Casimir bounds for a Heisenberg magnet in a field on an open chain of five sites

Site i has spin sᵢ and spin vector Sᵢ (ħ = 1). Enclose the lowest eigenvalue E₀ of
  (a) H = S₁·S₂ + 2S₂·S₃ + 2S₃·S₄ + S₄·S₅ − 2Σᵢ Sᵢᶻ, with all spins 1/2
  (b) H = S₁·S₂ + S₂·S₃ + S₃·S₄ + S₄·S₅ − 2Σᵢ Sᵢᶻ, with spin 1/2 on sites 1, 2, 4 and 5; 3/2 on site 3

Bounds are rounded outwards (lower ones down, upper ones up). Percentages come from the rounded numbers as printed.

(a) Giving each term its own lowest eigenvalue, E₀ ≥ −19/2. Larger blocks can do better, and the addition of angular momenta solves some of them.

If the spins of two groups of sites add up to p ≥ q, the scalar product of their spin vectors is at least −q(p + 1). Two groups of sites whose spins add up to p and q have, at total spin S, a scalar product of at least [S(S+1) − p(p+1) − q(q+1)]/2. When a block's field μ equals one of its allowed values of S, S(S+1)/2 − μS is least there. Allowing single bonds to take shares of the field, write H as the sum of the left sides in
  −S₁ᶻ ≥ −1/2
  −S₅ᶻ ≥ −1/2
  S₁·S₂ − (S₁ + S₂)ᶻ ≥ (2 − 2·(3/4))/2 − 1 = −3/4
  S₂·S₃ ≥ −(1/2)·(3/2) = −3/4
  S₂·S₃ − (S₂ + S₃)ᶻ ≥ −3/4
  S₃·S₄ ≥ −3/4
  S₃·S₄ − (S₃ + S₄)ᶻ ≥ −3/4
  S₄·S₅ − (S₄ + S₅)ᶻ ≥ −3/4
The shared terms add up: −1 − 1 = −2 for S₁ᶻ, S₅ᶻ, S₂ᶻ, S₃ᶻ, S₄ᶻ; 1 + 1 = 2 for S₂·S₃, S₃·S₄. So E₀ ≥ −11/2 = −5.5.

Allowing stars (a site with some of its neighbours), write H as the sum of the left sides in
  −S₁ᶻ ≥ −1/2
  −S₅ᶻ ≥ −1/2
  S₁·S₂ − (S₁ + S₂)ᶻ ≥ −3/4
  S₂·S₃ − (S₂ + S₃)ᶻ ≥ −3/4
  S₃·S₄ − (S₃ + S₄)ᶻ ≥ −3/4
  S₄·S₅ − (S₄ + S₅)ᶻ ≥ −3/4
  S₃·(S₂ + S₄) ≥ −(1/2)·2 = −1
Here −1 − 1 = −2 for S₁ᶻ, S₅ᶻ, S₂ᶻ, S₃ᶻ, S₄ᶻ; 1 + 1 = 2 for S₂·S₃, S₃·S₄. So E₀ ≥ −5.

For an upper bound, take the state with
  S₃ and S₂ + S₄ (spin 1) coupled to spin 1/2 up, with scalar product −1 and ⟨S₂ᶻ⟩ = ⟨S₄ᶻ⟩ = 1/3, ⟨S₃ᶻ⟩ = −1/6
  S₁ᶻ = S₅ᶻ = 1/2
In a group of sites at its largest spin p, Sᵢ acts as sᵢ/p times the group's spin, and an inner bond gives sᵢsⱼ. The moments follow from a rule: if spins p and q are coupled to total spin S with Sᶻ = S, the first has the mean z component [S(S+1) + p(p+1) − q(q+1)]/(2S + 2). A bond between separate factors of the state gives ⟨Sᵢᶻ⟩⟨Sⱼᶻ⟩. This gives ⟨H⟩ = (1/2)·(1/3) + 2·(−1/2) + 2·(−1/2) + (1/3)·(1/2) − 2·(3/2) = −14/3 ≤ −4.6666.

Hence −5 ≤ E₀ ≤ −4.6666, a gap of 7.1% of the trial energy's depth below the spectrum's mean (at 0). Numerically (uncertified) E₀ ≈ −4.7247, so the lower bound has 83% of the slack.

(b) Term by term, E₀ ≥ −11.

Allowing single bonds to take shares of the field, write H as the sum of the left sides in
  −S₁ᶻ ≥ −1/2
  −S₅ᶻ ≥ −1/2
  S₁·S₂ − (S₁ + S₂)ᶻ ≥ −3/4
  (1/2)S₂·S₃ ≥ −(1/2)·(1/2)·(5/2) = −5/8
  (1/2)[S₂·S₃ − 2(S₂ + S₃)ᶻ] ≥ (1/2)[(6 − 3/4 − 15/4)/2 − 4] = −13/8
  (1/2)S₃·S₄ ≥ −5/8
  (1/2)[S₃·S₄ − 2(S₃ + S₄)ᶻ] ≥ (1/2)[(6 − 15/4 − 3/4)/2 − 4] = −13/8
  S₄·S₅ − (S₄ + S₅)ᶻ ≥ −3/4
Here −1 − 1 = −2 for S₁ᶻ, S₅ᶻ; −1 − (1/2)·2 = −2 for S₂ᶻ; 1/2 + 1/2 = 1 for S₂·S₃, S₃·S₄; −(1/2)·2 − (1/2)·2 = −2 for S₃ᶻ; −(1/2)·2 − 1 = −2 for S₄ᶻ. So E₀ ≥ −7.

Allowing stars, write H as the sum of the left sides in
  (6/7)(−S₁ᶻ) ≥ −3/7
  (6/7)(−S₅ᶻ) ≥ −3/7
  (4/7)[S₁·S₂ − (S₁ + S₂)ᶻ] ≥ (4/7)[(2 − 2·(3/4))/2 − 1] = −3/7
  (4/7)[S₄·S₅ − (S₄ + S₅)ᶻ] ≥ −3/7
  (1/5)S₂·(S₁ + S₃) ≥ −(1/5)·(1/2)·3 = −3/10
  (8/35)[S₂·(S₁ + S₃) − (5/2)(S₁ + S₂ + S₃)ᶻ] ≥ (8/35)[(35/4 − 3/4 − 6)/2 − 25/4] = −6/5
  (4/7)[S₃·(S₂ + S₄) − (3/2)(S₂ + S₃ + S₄)ᶻ] ≥ (4/7)[(15/4 − 15/4 − 2)/2 − 9/4] = −13/7
  (1/5)S₄·(S₃ + S₅) ≥ −3/10
  (8/35)[S₄·(S₃ + S₅) − (5/2)(S₃ + S₄ + S₅)ᶻ] ≥ −6/5
Here −6/7 − 4/7 − (8/35)·(5/2) = −2 for S₁ᶻ, S₅ᶻ; 4/7 + 1/5 + 8/35 = 1 for S₁·S₂, S₄·S₅, S₃·S₄; −4/7 − (8/35)·(5/2) − (4/7)·(3/2) = −2 for S₂ᶻ; −4/7 − (4/7)·(3/2) − (8/35)·(5/2) = −2 for S₄ᶻ; 1/5 + 8/35 + 4/7 = 1 for S₂·S₃; −(8/35)·(5/2) − (4/7)·(3/2) − (8/35)·(5/2) = −2 for S₃ᶻ. So E₀ ≥ −46/7 ≥ −6.5715.

For an upper bound, take the state with
  S₁ + S₃ (spin 2) and S₂ + S₄ (spin 1) coupled to spin 2 up, with scalar product −1 and ⟨S₁ᶻ⟩ = 5/12, ⟨S₂ᶻ⟩ = ⟨S₄ᶻ⟩ = 1/6, ⟨S₃ᶻ⟩ = 5/4
  S₅ᶻ = 1/2
This gives ⟨H⟩ = −1/8 − 3/8 − 3/8 + (1/6)·(1/2) − 2·(5/2) = −139/24 ≤ −5.7916.

Hence −6.5715 ≤ E₀ ≤ −5.7916, a gap of 13% of the trial energy's depth below the spectrum's mean (at 0). Numerically E₀ ≈ −5.9669, so the lower bound has 78% of the slack.